Electron capture from He⁺ (n = 2) into Cl¹⁶⁺ (n = 12)

An electron in ℝ³ has H = −½Δ − 17/r_A − 2/r_B in atomic units, with A and B fixed R apart. In ξ = (r_A+r_B)/R and η = (r_B−r_A)/R, the level 12nσ of ClHe¹⁸⁺ has axial angular momentum m = 0, one node in ξ and 10 nodes in η, and 13oσ has one more in η (the names are those of the united atom). How close do their energies E come for 20 ≤ R ≤ 30?

Bounds are rounded outwards (lower ones down, upper ones up). Percentages and the tables' bounds on the gap come from the printed numbers.

A's n = 12 parabolic state with n₁ = 1, n₂ = 10 has E ≈ −1.003 − 2/R − 324/(17R²) − 170.9/R³, and B's n = 2 state with n₂ = 0 has E ≈ −1/2 − 17/R + 51/(2R²) − 51/(2R³). To order 1/R these uncertified curves meet at 15/(145/288) = 29.8, and with all their terms at 26.0. Their combinations have 10 + 0 = 10 or 11 nodes in η.

With E = −2p²/R², 2r_Ar_B(H−E) is the sum of X = −∂(ξ²−1)∂ + p²(ξ²−1) − 19Rξ on ξ > 1 and Y = −∂(1−η²)∂ + p²(1−η²) − 15Rη on |η| < 1. Both levels use X's second eigenvalue α, with Y's eleventh or twelfth β. Those never coincide, so 12nσ and 13oσ can't cross. As α + β grows with p and vanishes at a level, the level is above a trial energy exactly when α + β > 0 there. On Laguerre and Legendre series, X and Y are diagonal plus a sum of squares. Dropping the squares beyond a cut gives exact floors under α and β, and zeroing the coefficients beyond it gives ceilings.
At R = 25.785 and p = 19.339, 12nσ has α ≤ −412.010 and β ≤ 412.003, so α + β ≤ −0.007, and 13oσ has α ≥ −412.011 and β ≥ 412.034, so α + β ≥ 0.023. In Y, 374.0(1−η²) − 386.8η crests at η = −0.52 with the value 474.0, 62.0 above 12nσ's β ≈ 412.0, so the electron has to tunnel from B to A.

At 25.785, cuts at N Laguerre and L Legendre terms give:
N | L | 12nσ | 13oσ | apart by at least | time
4 | 27 | [−1.34, −1.12] | [−1.15, −1.09] | overlap | 20 ms
4 | 30 | [−1.142, −1.124] | [−1.135, −1.120] | overlap | 30 ms
5 | 33 | [−1.12550, −1.12502] | [−1.12512, −1.12482] | overlap | 30 ms
5 | 36 | [−1.12519, −1.12506] | [−1.12500, −1.12489] | 0.00006 | 40 ms
6 | 36 | [−1.125077, −1.125072] | [−1.124909, −1.124904] | 0.000163 | 30 ms
7 | 39 | [−1.125074, −1.125073] | [−1.124906, −1.124905] | 0.000167 | 40 ms

From 20 to 30 the two trade places. The last column has each one's probability (uncertified) of being on B's side of the crest in Y's potential.
R | 12nσ | 13oσ | gap ≤ | on B
20 | [−1.30, −1.29] | [−1.20, −1.19] | 0.11 | >0.99, 0.03
25.76 | [−1.12559, −1.12558] | [−1.12517, −1.12516] | 0.00043 | 0.96, 0.04
25.775 | [−1.12526, −1.12525] | [−1.12504, −1.12503] | 0.00023 | 0.83, 0.17
25.785 | [−1.1250733, −1.1250732] | [−1.1249055, −1.1249054] | 0.000168 | 0.47, 0.53
25.79 | [−1.12501, −1.12500] | [−1.12482, −1.12481] | 0.00020 | 0.26, 0.74
25.8 | [−1.12491, −1.12490] | [−1.12462, −1.12461] | 0.00030 | 0.08, 0.92
30 | [−1.101, −1.100] | [−1.041, −1.040] | 0.061 | <0.01, >0.99

A table says nothing between its rows, but the product RE falls as R grows, by the virial theorem. So on a stretch [x, y] the gap is at least (y × 13oσ's floor at y − x × 12nσ's ceiling at x)/y. For instance,
on [28.6, 30], (28.6×1.107 − 30×1.041)/30 ≥ 0.0143;
on [27.62, 28.6], (27.62×1.112 − 28.6×1.067)/28.6 ≥ 0.00689;
on [26.99, 27.62], (26.99×1.116 − 27.62×1.086)/27.62 ≥ 0.00454;
on [25.786, 25.7879], (25.786×1.125058 − 25.7879×1.124857)/25.7879 ≥ 0.000118;
on [25.7842, 25.786], (25.7842×1.125085 − 25.786×1.12489)/25.786 ≥ 0.000116;
on [25.7823, 25.7842], (25.7823×1.125115 − 25.7842×1.124918)/25.7842 ≥ 0.000114;
on [21.6, 23.14], (21.6×1.239 − 23.14×1.149)/23.14 ≥ 0.00754;
on [20, 21.6], (20×1.296 − 21.6×1.168)/21.6 ≥ 0.0320.
39 stretches prove a gap of at least 0.000100, 62 stretches (2.2 s) prove 0.000155, and 110 stretches (4.1 s) prove 0.000165. So the least gap is in [0.000165, 0.000168], which fixes it to 1.8%; its top end is 0.034% of He⁺'s n = 2 binding energy.

The slopes of the two series differ by 15/R² − 89.1/R³ − 436/R⁴ = 0.0164 at R = 25.8. With that, Landau–Zener theory (no bound) gives even odds of capture in one passage at the radial speed π(0.000168)²/(2 ln 2 × 0.0164) = 3.9×10⁻⁶.